Bound states of a waveguide link with two leads

· · · ↑ · A ·
· B · C D E F
G H I J K · ↓
L · M · N · ·

The lettered columns are 3, 3, 1, 1, 1, 2 and 3 wide, and the rows, from the top, 1, 2, 3 and 2 high. Each arrow continues its row or column to infinity. With hard walls, bound the eigenvalues λₙ of −∇² below the continuum.

Bounds are rounded outwards (lower ones down, upper ones up). Gaps and binding energies come from the printed numbers.

The leads are 1 and 3 wide, so the continuum's edge is π²/9 = 1.096623. Hersch's method gives each shared border its own number p, and adds p∫ψ² over that border to the energy on one side and −p∫ψ² on the other, which changes nothing in total. Each piece then separates into intervals with these Robin coefficients at their ends (∞ at walls), and λ₁ is at least the lowest piece's level. The table gives each interval's two coefficients and its ground state, with rounded constants and coordinates measured within the piece, and adds up the exact levels, each rounded down.

piece | x ends: ground state | y ends: ground state | level ≥
A | (∞, ∞): sin(πx/2) | (−1.5, ∞): sinh(1.29(1−y)) | 2.467 − 1.659 = 0.808
B | (∞, ∞): sin(πx/3) | (−0.7, ∞): sinh(0.570(2−y)) | 1.096 − 0.326 = 0.770
C | (∞, 0.2): sin(1.69x) | (−1.4, 3.02): sinh(1.40(2−y) + 0.50) | 2.851 − 1.950 = 0.901
D | (−0.2, 0.8): cos(0.604x + 0.32) | (−0.2, ∞): sin(0.632(2−y)) | 0.365 + 0.399 = 0.764
E | (−0.8, 0.6): cosh(0.809(2−x) + 0.95) | (∞, 1.5): sin(1.23y) | −0.656 + 1.507 = 0.851
F | (−0.6, ∞): sinh(0.560(3−x)) | (0.59, ∞): sin(1.04(2−y)) | −0.314 + 1.087 = 0.773
G | (∞, −0.1): sin(0.451x) | (0.7, ∞): sin(0.770(3−y)) | 0.203 + 0.592 = 0.795
H | (0.1, 0.4): cos(0.366x − 0.27) | (∞, 0.7): sin(0.770y) | 0.133 + 0.592 = 0.725
I | (−0.4, 0.4): exp(−0.4x) | (3, ∞): sin(0.945(3−y)) | −0.160 + 0.893 = 0.733
J | (−0.4, 0.8): sin(0.266(1−x) + 0.32) | (∞, 1.4): sin(0.863y) | 0.070 + 0.744 = 0.814
K | (−0.8, ∞): sin(0.759(1−x)) | (3, 0.2): sin(0.573y + 0.19) | 0.576 + 0.327 = 0.903
L | (∞, ∞): sin(πx/3) | (∞, −0.7): sinh(0.570y) | 1.096 − 0.326 = 0.770
M | (∞, ∞): sin(πx) | (∞, −3): sinh(3.00y) | 9.869 − 9.000 = 0.869
N | (∞, ∞): sin(πx) | (∞, −3): sinh(3.00y) | 9.869 − 9.000 = 0.869

The lead at C, with p = −3.02, has π² − 3.02² ≥ 0.749 and the lead at F, with p = −0.59, has π²/9 − 0.59² ≥ 0.748. So λ₁ ≥ 0.725.

Cutting off a lead 1.5 widths down with a Robin wall of coefficient κ leaves a tail that costs at least its threshold minus κ². So λₙ is at least the smaller of that and the cut region's n-th level, which finite elements bound by Lehmann–Goerisch. The same functions, with tails that decay at the rate κ, give upper bounds. Binding is the edge minus the upper bound.

n | widest lead's κ | lower | upper | binding/edge | gap/binding
1 | 0.4743 | 0.871575 | 0.871593 | 20.5% | 0.0080%

Neumann cuts at the arrows' tails (Robin ones in narrower leads) leave level 2 at or above 1.239, so exactly one level lies below the edge. The maps give the trial probabilities in percent (uncertified).

n = 1, with under 1% in the leads:
 ·  ·  ·  ·  · <1  ·
 ·  8  · <1 <1 <1 <1
21 60  7  2 <1  ·  ·
 2  · <1  · <1  ·  ·